Barta bounds for the 1sσ level of NH⁷⁺ at R = 0.25

An electron in ℝ³ has H = −½Δ − 7/r_A − 1/r_B in atomic units, with A and B fixed 0.25 apart. With ξ = (r_A+r_B)/0.25 and η = (r_B−r_A)/0.25, 1sσ is f(ξ)g(η), where f has no node and g has no node. We enclose its energy E without any integral.

Bounds are rounded outwards (lower ones down, upper ones up). Gaps come from the printed bounds.

The atomic ψ = exp(−7r_A) has Hψ/ψ = −49/2 − 1/r_B, which has no floor. With both cusps, exp(−7r_A − r_B) has Hψ/ψ = −25 − 7cos θ, where AB subtends θ at the electron, so −32 ≤ E ≤ −18.

For E = −32p², 2r_Ar_B(H−E) acts on fg as the sum of
X = −(ξ²−1)∂² − 2ξ∂ + p²(ξ²−1) − 2ξ and Y = −(1−η²)∂² + 2η∂ + p²(1−η²) − 1.5η.
X's lowest eigenvalue α and Y's lowest β grow with p and cancel at 1sσ, so α + β ≥ 0 at some p proves E ≥ −32p². By Barta's inequality they lie within the ranges of Xf/f and Yg/g for positive trial functions.

From below, take p = 0.948, t = (ξ−1)/(ξ+1) in [0,1), and f = (ξ+1)^(0.055) e^(−0.948ξ)h(t). Then Xf/f has the term (1.896×1.055 − 2)ξ ≥ 0.00028, and the rest is −0.1593 − 0.0030t − [t(1−t)²h″ + (1 − 5.682t + 0.89t²)h′]/h. Put h = exp(∫v dt) with v = 0.001. That makes the rest
−0.1603 + 0.0027t − 0.0009t² − (1×10⁻⁶)t³,
which runs from −0.1603 at t = 0 to −0.1585 at 1. Adding the ξ term's 0.00028, α ≥ −0.160.
Put g = exp(∫v dη) with v = 0.76 + 0.094η. Then Yg/g = 0.8987 − 1.5η − 0.8987η² − (1−η²)(0.6716 + 0.1429η + 0.0088η²) + 2η(0.76 + 0.094η)
= 0.2271 − 0.1229η − 0.0479η² + 0.1429η³ + 0.0088η⁴,
whose turning and end values are 0.1680 at η = −1, 0.2601 at −0.44, 0.1678 at 0.64 and 0.2080 at 1. So β ≥ 0.167, α + β ≥ 0.007, and E ≥ −32(0.948)² ≥ −28.76. Here and below, coefficients are shown rounded, but each step and value uses the exact ones.

From above, take p = 0.9365, and f = (ξ+1)^(0.067) e^(−0.9365ξ)h(t). Then Xf/f has the term (1.873×1.067 − 2)ξ ≤ −0.001509, and the rest is −0.1925 − 0.0045t − [t(1−t)²h″ + (1 − 5.612t + 0.866t²)h′]/h. Put h = exp(∫v dt) with v = 0.001. That makes the rest
−0.1935 + 0.0011t − 0.0009t² − (1×10⁻⁶)t³,
whose turning and end values are −0.1935 at t = 0, −0.1931 at 0.65 and −0.1932 at 1. Adding the ξ term's −0.001509, α ≤ −0.194.
Put g = exp(∫v dη) with v = 0.801 + 0.045η. Then Yg/g = 0.8770 − 1.5η − 0.8770η² − (1−η²)(0.6866 + 0.0721η + 0.0020η²) + 2η(0.801 + 0.045η)
= 0.1904 + 0.0299η − 0.1025η² + 0.0721η³ + 0.0020η⁴,
whose turning and end values are −0.0120 at η = −1, 0.1929 at 0.18, 0.1863 at 0.74 and 0.1920 at 1. So β ≤ 0.193, α + β ≤ −0.001, and E ≤ −32(0.9365)² ≤ −28.06.

At p = 0.948, α's floor −0.160 becomes −0.163 without the coefficient 0.001. At p = 0.948, β's floor 0.167 becomes −1.32 without the coefficient 0.76 and −0.02 without the coefficient 0.094. Without (ξ+1)^(0.055), Xf/f would fall like −0.104ξ and give no bound.

Tuning p and the polynomials in the two exponents, of the listed degrees in t and η, gives these bounds on E. It starts from a fit to the finite-difference results below. The slack is how far the floors lie under α and β at the true p.
degrees | lower | upper | gap/(−E) | slack under α, β | time
0, 0 | −85.4 | −11.2 | 263% | 0.003, 2 | 4 ms
0, 1 | −32.1 | −27.7 | 16% | 0.003, 0.2 | 30 ms
1, 2 | −28.64 | −28.10 | 1.9% | 0.0001, 0.03 | 80 ms
1, 3 | −28.318 | −28.232 | 0.30% | 0.0001, 0.004 | 70 ms
2, 4 | −28.2667 | −28.2583 | 0.030% | 3×10⁻⁶, 0.0003 | 70 ms
3, 6 | −28.26235 | −28.26216 | 0.00067% | <10⁻⁶, 6×10⁻⁶ | 0.1 s
4, 8 | −28.2622613 | −28.2622574 | 1.4×10⁻⁵% | <10⁻⁶, <10⁻⁶ | 0.1 s

Finite differences, uncertified, give E ≈ −28.2623 and α = −β ≈ −0.1853. At degree 2, the best Yg/g touches its floor at −1.00 (weight 0.15) and 0.65 (weight 0.85), the weights being the Lagrange multipliers of the search for the highest floor. As a distribution these have ⟨η⟩ = 0.40 and ⟨η²⟩ = 0.51, against the true 0.46 and 0.43.